Proving the ground-state spin of a seven-site cluster with 16 bonds as a hopping varies

The seven sites have one orbital each, and the 16 bonds are 1–2–…–7, 1–4, 1–6, 1–7, 2–6, 2–7, 3–6, 3–7, 4–6, 4–7 and 5–7. The Hamiltonian is H = −t Σ hᵢⱼ + Σ εᵢnᵢ + U Σ nᵢ↑nᵢ↓, where hᵢⱼ = Σσ (c†ᵢσ cⱼσ + h.c.) hops along a bond. Here t = 1 and U = 12, so energies are in units of t. The site energy εᵢ is −1 on sites 6 and 7, and 0 elsewhere.

Let H(λ) be this Hamiltonian with the hopping on 1–2 and 2–3 multiplied by λ. E(S) is the finite model's lowest energy with five electrons and total spin S. Which spin is lowest at each point of 0.2 ≤ λ ≤ 0.8?

Lower bounds are rounded down, intervals where the spin is proved are rounded inwards, and those that contain a crossing outwards. Percentages come from the printed intervals.

Values on a grid prove nothing in between, but each E is a minimum of functions linear in λ, and so is concave. It therefore lies above the chord through any two lower bounds, between their points, and below the straight line ⟨H(λ)⟩ of any one trial state, whose slope is that state's hopping energy on the scaled bonds per unit λ. The lower bounds below come from verified Cholesky factorizations (the numbers of multiplets are 490 for S = 1/2 and 224 for S = 3/2; 0.2 s in all), and the lines from the lowest state at each point, rounded upwards.

λ | E(1/2) ≥ | line above E(1/2) | E(3/2) ≥ | line above E(3/2) | other spins ≥
0.2 | −7.5148 | −7.4504 − 0.3214λ | −7.6342 | −7.6499 + 0.0792λ | −5.2929
0.485 | −7.6454 | −7.3591 − 0.5902λ | −7.6458 | −7.5637 − 0.169λ | −5.2784
0.5 | −7.6544 | −7.3525 − 0.6035λ | −7.6485 | −7.5567 − 0.1834λ | −5.2799
0.8 | −7.8733 | −7.1938 − 0.8493λ | −7.7481 | −7.3615 − 0.483λ | −5.3578

The lines above E(1/2) from λ = 0.5 and 0.8 meet at λ ≈ 0.645647, at a height of −7.7421. The nearest rival chord, under E(3/2), is at −7.6969 there and clears both ends too, so S = 1/2 on that whole interval. The points were chosen one at a time, each near the middle of a long stretch that was still open. Using every interval's chords and the lines from its two ends, they decide this much:

point added | proved | share of the range left open
0.2 and 0.8 | S = 3/2 on (0.2, 0.376); S = 1/2 on (0.611, 0.8) | 39%
0.5 | S = 3/2 on (0.2, 0.478); S = 1/2 on (0.49, 0.8) | 2.0%
0.485 | S = 3/2 on (0.2, 0.48561); S = 1/2 on (0.48611, 0.8) | 0.083%

The quartet and the doublet cross somewhere in 0.48561 ≤ λ ≤ 0.48611. At λ = 0.485 their lines' slopes are −0.169 and −0.5902, so raising λ favours the doublet.